How much frustration a ferromagnet on the line graph of the tungsten carbide net survives, J = (J₁, −1, −0.25)

Spins 1/2 sit on the infinite line graph of the tungsten carbide net (a site on each of its bonds, with two sites joined if those bonds meet). Its 3D cell has six sites (A1 to A6), and A2(0,0,1) is A2 shifted by (0,0,1) cells. Each cell's 30 bonds form three symmetry classes:
class 1, J₁ > 0: A1–A2, A1–A2(0,0,1), A3–A5, A3–A5(0,0,−1), A4–A6, A4–A6(0,0,−1) (making chains)
class 2, J₂ = −1: A1–A3, A1–A3(1,0,1), A1–A4, A1–A4(1,1,1), A2–A5, A2–A5(1,0,−1), A2–A6, A2–A6(1,1,−1), A3–A6, A3–A6(0,1,−1), A4–A5, A4–A5(0,−1,−1) (making a connected net)
class 3, J₃ = −0.25: A1–A5, A1–A5(1,0,0), A1–A6, A1–A6(1,1,0), A2–A3, A2–A3(1,0,0), A2–A4, A2–A4(1,1,0), A3–A4, A3–A4(0,1,0), A5–A6, A5–A6(0,1,0) (making sheets)
H = Σ J Sᵢ·Sⱼ counts each bond once, with ħ = 1. Bound J₁*, the largest J₁ at which the fully polarized state is a ground state.

Bounds are rounded outwards (lower ones down, upper ones up), and a tiny safety margin can shift even round values. Gaps and percentages come from the printed bounds.

Let p₁, p₂, p₃ average the singlet projector Π = 1/4 − S·S by class. A cell's energy exceeds the polarized state's by −6J₁p₁ + 12p₂ + 3p₃. Three spins obey aΠ₁₂ + bΠ₂₃ ≥ Π₁₃/(1/a + 1/b) for a, b > 0, like conductances in series. The path A1–A6–A2 spans a class-1 bond. Sharing each ferromagnetic coupling among that path's symmetry copies gives 2 to its one class-2 bond and 1/2 to its one class-3 bond. So J₁* ≥ 1/(1/2 + 2) = 2/5.

To test a magnon, tilt the spins by small angles proportional to u = 0, 0, 1, −1, −1, 1 on A1, A2, A3, A4, A5, A6 in every cell. A bond's Π is then proportional to (Δu)², and by class Σ(Δu)² is 4 × 2² = 16, 8 × 1² = 8 and 8 × 1² + 4 × 2² = 24. So J₁* ≤ (8 + 0.25 × 24)/16 = 7/8 = 0.875.

Each of these optimized states lies below the polarized one for J₁ over its entry, by interval arithmetic.
state | J₁* ≤
six unentangled spins, repeated by (1,0,0) (0,1,0) (0,0,1), with p₁ = 0.50 | 0.876
one 16-site and one 8-site cluster, repeated by (1,2,0) (1,1,−2) (1,0,0), with p₁ = 0.63 | 0.763
one 16-site and one 8-site cluster joined by two 4-site gates, repeated by (1,2,0) (1,1,−2) (1,0,0), with p₁ = 0.65 | 0.749
A search for compact bound states of two, three or four magnons found none that beats one magnon.

Spread the coefficients of −6J₁p₁ + 12p₂ + 3p₃ over a cluster to make an operator W, perhaps with added terms whose weights cancel over equivalent places. If W ≥ 0, then summing its symmetry copies shows that no state lies below the polarized one, so J₁* ≥ J₁. Here are six of 50 clusters tried with tuned weights, each the best trade-off of bound and simplicity in its size range, except III, picked as a weaker contrast:
I, A1 with three of its ten neighbours: A1, A2, A5, A6
II, a 5-site simplex with three of its 26 neighbours: A1, A3, A4, A5, A6, A2, A3(1,0,1), A4(1,1,1)
III, a tetrahedron with four of its 22 neighbours: A1, A2, A3, A5, A4(0,1,0), A6(0,1,0), A4(1,1,0), A6(1,1,0)
IV, A1 with its ten neighbours: A1, A2, A2(0,0,1), A5, A6, A5(1,0,0), A6(1,1,0), A3, A4, A3(1,0,1), A4(1,1,1)
V, a 5-site simplex with eight of its 26 neighbours: A1, A3, A4, A5, A6, A2, A2(0,0,1), A5(1,0,0), A6(1,1,0), A3(1,0,1), A4(1,1,1), A2(−1,0,1), A2(−1,−1,1)
VI, A1 with its ten neighbours and four further sites: A1, A2, A2(0,0,1), A5, A6, A5(1,0,0), A6(1,1,0), A3, A4, A3(1,0,1), A4(1,1,1), A5(0,0,1), A6(0,0,1), A5(1,0,−1), A6(1,1,−1)
The table has the best J₁ at which a search by Newton's method certified each, to 0.001, with the number of free weights in brackets.
cluster | sites | equal weights | tuned weights | added pair terms | added four-site terms | gap relative to 0.749 | seconds
I | 4 | 0.285 | 0.499 (1) | none free | none free | 33% | 0.2
II | 8 | 0.436 | 0.516 (8) | none free | 0.521 (28) | 30% | 0.8
III | 8 | 0.097 | 0.399 (2) | none free | none free | 47% | 1
IV | 11 | 0.550 | 0.585 (6) | none free | 0.603 (23) | 19% | 10
V | 13 | 0.507 | 0.585 (16) | 0.591 (26) | not run | 21% | 17
VI | 15 | 0.451 | 0.585 (8) | 0.593 (16) | not run | 21% | 40

At J₁ = 0.58, number the sites of IV from 1 to 11 and share out these weights evenly:
Π, class 1, total −3.48: −2.48 over 1–2, 1–3; −1 over 4–8, 5–9, 6–10, 7–11
Π, class 2, total 12: 9.4 over 1–8, 1–9, 1–10, 1–11; 2.7 over 2–4, 2–5, 3–6, 3–7; −0.1 over 4–9, 5–8, 6–11, 7–10
Π, class 3, total 3: 3.2 over 1–4, 1–5, 1–6, 1–7; 1.5 over 2–8, 2–9, 3–10, 3–11; −0.2 over 4–5, 6–7; −1.5 over 8–9, 10–11
Interval Cholesky factorization proves W ≥ 0.0098 outside the polarized multiplet, where it vanishes, so J₁* ≥ 0.58. The table's 0.585 comes from a separate certificate at that J₁, with the weights tuned to seven decimals.

The best lower bound is the table's entry for IV with added four-site terms, whose certificate isn't printed. So 0.603 ≤ J₁* ≤ 0.749. Cluster IV closes 58% of the distance from 0.4 to 0.749. The softest single magnon found would put the threshold at 0.875, which the state of one 16-site and one 8-site cluster joined by two 4-site gates proves too high by at least 0.126.